A random-field ferromagnet on the honeycomb lattice, repeating every 24 sites

The infinite honeycomb lattice consists of the integer points (x, y) with x − y not divisible by 3, with metric R² = x² + xy + y². Spins σ = ±1 have H = −Σ J σσ′ − Σ η σ, with bonds on the pairs at R² = 1. The couplings have periods (4,4) and (−3,6). A cell's sites are a (1,0), b (0,1), c (2,1), d (0,2), e (1,2), f (3,2), g (−1,3), h (1,3), i (2,3), j (4,3), k (−1,4), l (0,4), m (2,4), n (3,4), o (−2,5), p (0,5), q (1,5), r (3,5), s (−1,6), t (1,6), u (2,6), v (0,7), w (2,7), x (1,8). Two letters name a bond, which may cross into the next cell. Unless listed, J = 1 and η = 0.

Sample 1: η = −1 on t; η = 1 on n, q, u, x; η = −2 on c, e, j, k; η = 2 on s, w; η = 3 on b, h, p, r.
Sample 2: η = −1 on d, j, t; η = 1 on m, p, w; η = −2 on a; η = 2 on u; η = −3 on c, v; η = 3 on i, k, s.
Sample 3: η = −1 on s; η = 1 on m, x; η = −2 on b; η = 2 on l, t, u; η = 3 on a, f.
Sample 4: η = −1 on b, d, f, g, j, q; η = 1 on k, l, o, u, v; η = −2 on n; η = 2 on e, h, m; η = −3 on c; η = 3 on w.

Bound each sample's ground-state energy per cell, E₀, over all configurations of the infinite lattice.

Per cell, E = −S + 2W, where S is the sum of the strengths |J| and |η|, and W is that sum over the broken (positive) terms. A path of bonds between opposite fields, written [a…b], must break a bond or an end's field. If such paths are weighted so that those through each term add to at most its strength, their total weight is at most W. Those tried here repeat no letter and have at most 6 terms.

Sample 1 has S = 65. Its shortest candidates have 3 terms ([cs], [eh], [jn], [jx], [qt], [tu]), and the best weights give W ≥ 5. Breaking cs, eh, jn, jx, t in every cell (a single letter is a field) would pay for these, but gives [bde] no break. Allowing up to 4, 5 terms (18, 50 candidates) gives 8, 9.
The certificate puts weight 1 on [cs], [eh], [jx], [jn], [tu], [bde], [hlk], [kgw], [cvtq]. So E₀ ≥ −65 + 2·9 = −47.
Setting σ = +1 on the whole cell breaks c, e, j, k, t, so W = 9 and E₀ = −47. The shortest paths proved 56% of W.

Sample 2 has S = 61. Its shortest candidates have 3 terms ([as], [cs], [tu]), and the best weights give W ≥ 3. Breaking as, cs, tu in every cell would pay for these, but gives [aok] no break. Allowing up to 4, 5 terms (17, 41 candidates) gives 8, 9.
The certificate puts weight 1 on [as], [cs], [tu], [aok], [dgk], [ifv], [jnm], [cehi], [pqtv]. So E₀ ≥ −61 + 2·9 = −43.
Setting σ = −1 only on c, t, v breaks ce, cs, fv, qt, tu, a, d, j, so W = 9 and E₀ = −43. The shortest paths proved 33% of W.

Sample 3 has S = 53. Its shortest candidates have 3 terms ([ab], [as]), and the best weights give W ≥ 2. Breaking ab, as in every cell would pay for these, but gives [bru] no break. Allowing up to 4 terms (4 candidates) gives 3.
The certificate puts weight 1 on [ab], [as], [bru]. So E₀ ≥ −53 + 2·3 = −47.
Setting σ = +1 on the whole cell breaks b, s, so W = 3 and E₀ = −47. The shortest paths proved 67% of W.

Sample 4 has S = 61. Its shortest candidates have 3 terms ([ce], [cv], [de], [fv], [gk], [gw], [jo], [mn], [mq]), and the best weights give W ≥ 7. Breaking ce, de, jo, mn, mq, g, v in every cell would pay for these, but gives [bao] no break. Allowing up to 4, 5 terms (31, 68 candidates) gives 10, 11.
The certificate puts weight 1 on [ce], [cv], [de], [gw], [mq], [mn], [bru], [fih], [jxw], [njo], [cspl]. So E₀ ≥ −61 + 2·11 = −39.
Setting σ = +1 on the whole cell breaks b, c, d, f, g, j, n, q, so W = 11 and E₀ = −39. The shortest paths proved 64% of W. A ground state can break terms with spare strength only at zero density, and here these are ab, ao, as, bd, dg, eh, fv, fx, gk, hl, im, kl, ko, nr, pq, qt, tu, tv, uw, h, k, w.

All this took 0.1 s, with the cell's paths already listed.